A sum of squares for two coupled anharmonic coordinates

(a) A particle in two dimensions has H = −∇² + V with V = x⁴ + 2x²y² + y⁴/4 − 2x² (ħ²/2m = 1). E₀ is its lowest energy. Enclose E₀ between a sum of squares and a Gaussian.
(b) As in (a), with V = x⁴ + 2x²y² + y⁴/2 − 2x².
(c) As in (a), with V = x⁴ + 2x²y² + 4y⁴ − 2x².

Bounds are rounded outwards (lower ones down, upper ones up). Gaps and percentages come from the rounded numbers as printed.

(a) For any real vector field W, H = ΣAᵢ†Aᵢ + U with Aᵢ = ∂ᵢ + Wᵢ and U = V + div W − |W|². So E₀ ≥ min U.

W = (x, y) has div W = 2 and |W|² = x² + y², so
  U = x⁴ + 2x²y² + y⁴/4 − 3x² − y² + 2
    = (x² + y²/2 − 3/2)² + x²y² + y²/2 − 1/4
and E₀ ≥ −1/4 = −0.25.

W = (x/2, y) has div W = 3/2 and |W|² = x²/4 + y², so
  U = x⁴ + 2x²y² + y⁴/4 − 9x²/4 − y² + 3/2
    = (x² + 3y²/8 − 9/8)² + (7/64)(y² − 5/7)² + 5x²y²/4 + 5/28
and E₀ ≥ 5/28 > 0.17.

Upper bound. Let ψ² be Gaussian with variances (α, β) and mean 0, so that its kinetic energy is 1/(4α) + 1/(4β). Here ⟨V⟩ = 3α² + 2αβ + 3β²/4 − 2α. With α = 2/5 and β = 2/5, E₀ ≤ (5/8 + 5/8) + (12/25 + 8/25 + 3/25 − 4/5) = 137/100 = 1.37.

So 0.17 ≤ E₀ ≤ 1.37, a gap of 53% of the zero-point energy (2.27). Numerically (uncertified) E₀ ≈ 1.273. On the same scale the lower bounds −0.25 and 0.17 miss it by 67% and 49%, and the upper by 4.3%.

(b) W = (x, y) has div W = 2 and |W|² = x² + y², so
  U = x⁴ + 2x²y² + y⁴/2 − 3x² − y² + 2
    = (x² + y²/2 − 3/2)² + y⁴/4 + x²y² + y²/2 − 1/4
and E₀ ≥ −1/4 = −0.25.

W = (2x/3, 4y/3) has div W = 2 and |W|² = 4x²/9 + 16y²/9, so
  U = x⁴ + 2x²y² + y⁴/2 − 22x²/9 − 16y²/9 + 2
    = (x² + 2y²/3 − 11/9)² + (1/18)(y² − 4/3)² + 2x²y²/3 + 11/27
and E₀ ≥ 11/27 > 0.40.

Upper bound. Here ⟨V⟩ = 3α² + 2αβ + 3β²/2 − 2α. With α = 2/5 and β = 2/5, E₀ ≤ (5/8 + 5/8) + (12/25 + 8/25 + 6/25 − 4/5) = 149/100 = 1.49.

So 0.40 ≤ E₀ ≤ 1.49, a gap of 46% of the zero-point energy (2.38). Numerically (uncertified) E₀ ≈ 1.384. On the same scale the lower bounds −0.25 and 0.40 miss it by 69% and 41%, and the upper by 4.5%.

(c) W = (x, y) has div W = 2 and |W|² = x² + y², so
  U = x⁴ + 2x²y² + 4y⁴ − 3x² − y² + 2
    = (x² + y² − 3/2)² + 3y⁴ + 2y² − 1/4
and E₀ ≥ −1/4 = −0.25.

W = (x/2, 2y) has div W = 5/2 and |W|² = x²/4 + 4y², so
  U = x⁴ + 2x²y² + 4y⁴ − 9x²/4 − 4y² + 5/2
    = (x² + y² − 9/8)² + 3(y² − 7/24)² + 47/48
and E₀ ≥ 47/48 > 0.97.

Upper bound. Here ⟨V⟩ = 3α² + 2αβ + 12β² − 2α. With α = 2/5 and β = 1/5, E₀ ≤ (5/8 + 5/4) + (12/25 + 4/25 + 12/25 − 4/5) = 439/200 < 2.20.

So 0.97 ≤ E₀ ≤ 2.20, a gap of 40% of the zero-point energy (3.06). Numerically (uncertified) E₀ ≈ 2.061. On the same scale the lower bounds −0.25 and 0.97 miss it by 76% and 36%, and the upper by 4.5%.